Thermal correlation of the spin-½ transverse-field Ising antiferromagnet on the chain at T = 2

The infinite chain has a site at each integer. Bonds join sites that differ by 1. Each site has Pauli matrices X, Y, Z, and H is the sum of XᵢXⱼ over bonds and −2 Zᵢ over sites. Bound ⟨X₁X₂⟩, where spin 1 is on the site at 0 and spin 2 is on the site at 1, in any equilibrium state at temperature T = 2 that has all of H's symmetries.

Bounds are rounded outwards (lower ones down, upper ones up), unless marked "about". Gaps come from the printed numbers.

In equilibrium no local operator a can lower the free energy, which gives the energy–entropy balance ⟨a†[H,a]⟩/T ≥ ⟨a†a⟩ ln(⟨a†a⟩/⟨aa†⟩). The right side is convex, and so at least its tangent (1 + t)⟨a†a⟩ − c⟨aa†⟩ whenever c ≥ eᵗ.

Let spins 3 and 4 be those at positions −1 and 2. Then [H, X₁] = −4iY₁ and [H, Z₁] = −2iY₁X₂ − 2iY₁X₃, and so on. Symmetry, with complex conjugation, reduces the averages needed below to m₁ = ⟨X₁X₂⟩, m₂ = ⟨Z₁Z₂⟩, m₃ = ⟨Z₁⟩, m₄ = ⟨Y₁Y₂⟩, m₅ = ⟨Z₁X₂X₃⟩, m₆ = ⟨X₂X₃⟩ and m₇ = ⟨X₁X₂Z₃⟩. Each inequality is scaled to whole numbers.

For a lower bound:
a = Z₂ − X₁X₂ + Z₁ has ⟨a†a⟩ = 3 + 2m₂, ⟨aa†⟩ = 3 + 2m₂ and ⟨a†[H,a]⟩ = 4m₃ − 4m₄ − 4m₅, and with t = 0, c = 1 gives m₃ − m₄ − m₅ ≥ 0.
a = X₂ − X₁Z₂ − iY₁ + iZ₁Y₂ has ⟨a†a⟩ = 4 − 4m₂, ⟨aa†⟩ = 4 + 4m₂ and ⟨a†[H,a]⟩ = 4m₁ + 12m₄, and with t = −1/4, c = 11/14 gives 1 + 14m₁ + 43m₂ + 42m₄ ≥ 0.
a = Z₂ − iX₁Y₂ + iY₁X₂ − Z₁ has ⟨a†a⟩ = 4 − 4m₁ − 4m₂ − 4m₄, ⟨aa†⟩ = 4 + 4m₁ − 4m₂ + 4m₄ and ⟨a†[H,a]⟩ = 8 − 16m₁ − 8m₂ − 8m₄ + 8m₆, and with t = 2, c = 15/2 gives 11 + 17m₁ − 11m₂ + 19m₄ + 2m₆ ≥ 0.
The positive operator (1 − Z₃)(1 − Z₁) gives 1 + m₂ − 2m₃ ≥ 0.
Stationarity, ⟨[H, X₁Y₂]⟩ = 0, gives 2m₁ + m₃ − 2m₄ + m₅ = 0.
Added with weights 89, 1, 12, 89, 89, these make 222 + 396m₁ + 3m₄ + 24m₆ ≥ 0. As no m exceeds 1 in size, m₁ ≥ −83/132, about −0.629.

For an upper bound:
a = Z₂ + X₁X₂ + Y₁Y₂ + Z₁ has ⟨a†a⟩ = 4, ⟨aa†⟩ = 4 and ⟨a†[H,a]⟩ = −12m₁ + 4m₄ + 8m₅, and with t = 0, c = 1 gives −3m₁ + m₄ + 2m₅ ≥ 0.
a = Z₂ + X₁X₂ + Y₁Y₂ + Z₁Z₂ has ⟨a†a⟩ = 4 − 2m₁ − 2m₂ + 2m₃ − 2m₄, ⟨aa†⟩ = 4 − 2m₁ − 2m₂ + 2m₃ − 2m₄ and ⟨a†[H,a]⟩ = −12m₁ + 4m₅ + 8m₆ − 4m₇, and with t = 0, c = 1 gives −3m₁ + m₅ + 2m₆ − m₇ ≥ 0.
a = Z₂ + iX₁Y₂ − iY₁X₂ − Z₁ has ⟨a†a⟩ = 4 + 4m₁ − 4m₂ + 4m₄, ⟨aa†⟩ = 4 − 4m₁ − 4m₂ − 4m₄ and ⟨a†[H,a]⟩ = −8 − 16m₁ + 8m₂ − 8m₄ − 8m₆, and with t = −1/8, c = 23/26 gives −103 − 391m₁ + 103m₂ − 287m₄ − 104m₆ ≥ 0.
a = X₂ + iY₂ − Z₁X₂ − iZ₁Y₂ has ⟨a†a⟩ = 4 + 4m₂ − 8m₃, ⟨aa†⟩ = 4 − 4m₂ and ⟨a†[H,a]⟩ = −16 − 12m₁ − 16m₂ + 32m₃ + 4m₄ + 8m₇, and with t = −1, c = 3/8 gives −13 − 12m₁ − 19m₂ + 32m₃ + 4m₄ + 8m₇ ≥ 0.
Stationarity, ⟨[H, X₁Y₂]⟩ = 0, gives −2m₁ − m₃ + 2m₄ − m₅ = 0.
Added with weights 32, 51, 1, 5, 115, these make −168 − 930m₁ + 8m₂ + 45m₃ − 5m₄ − 2m₆ − 11m₇ ≥ 0. As no m exceeds 1 in size, m₁ ≤ −97/930, about −0.104.

Imposing this for every a on k connected sites, at 12 equally spaced t up to ±2.75, with stationarity and positive density matrices on k + 1 sites, is a semidefinite program. Gaps are relative to the size of a 14-site cluster's uncertified −0.29.
k | shapes of k sites | unknown averages | m₁ ≥ | m₁ ≤ | gap | time
1 | 1 | 4 | −0.917 | 0.007 | 319% | 0.2 s
2 | 1 | 12 | −0.473 | −0.158 | 109% | 0.1 s
3 | 1 | 37 | −0.379 | −0.237 | 49% | 0.9 s
4 | 1 | 123 | −0.333 | −0.267 | 23% | 48 s

At k = 3, the range is [−0.724, 0.724] without the balance inequalities, [−0.461, −0.223] with only the negative t, [−0.394, −0.193] with only the positive t, and [−0.391, −0.225] with four t up to ±2.25. Leaving out stationarity gives [−0.446, −0.196]. At other temperatures, with the t spaced to suit, it is [−0.130, −0.111] at T = 8, [−0.250, −0.185] at T = 4, [−0.398, −0.234] at T = 1 and [−0.356, −0.224] at T = 1/2.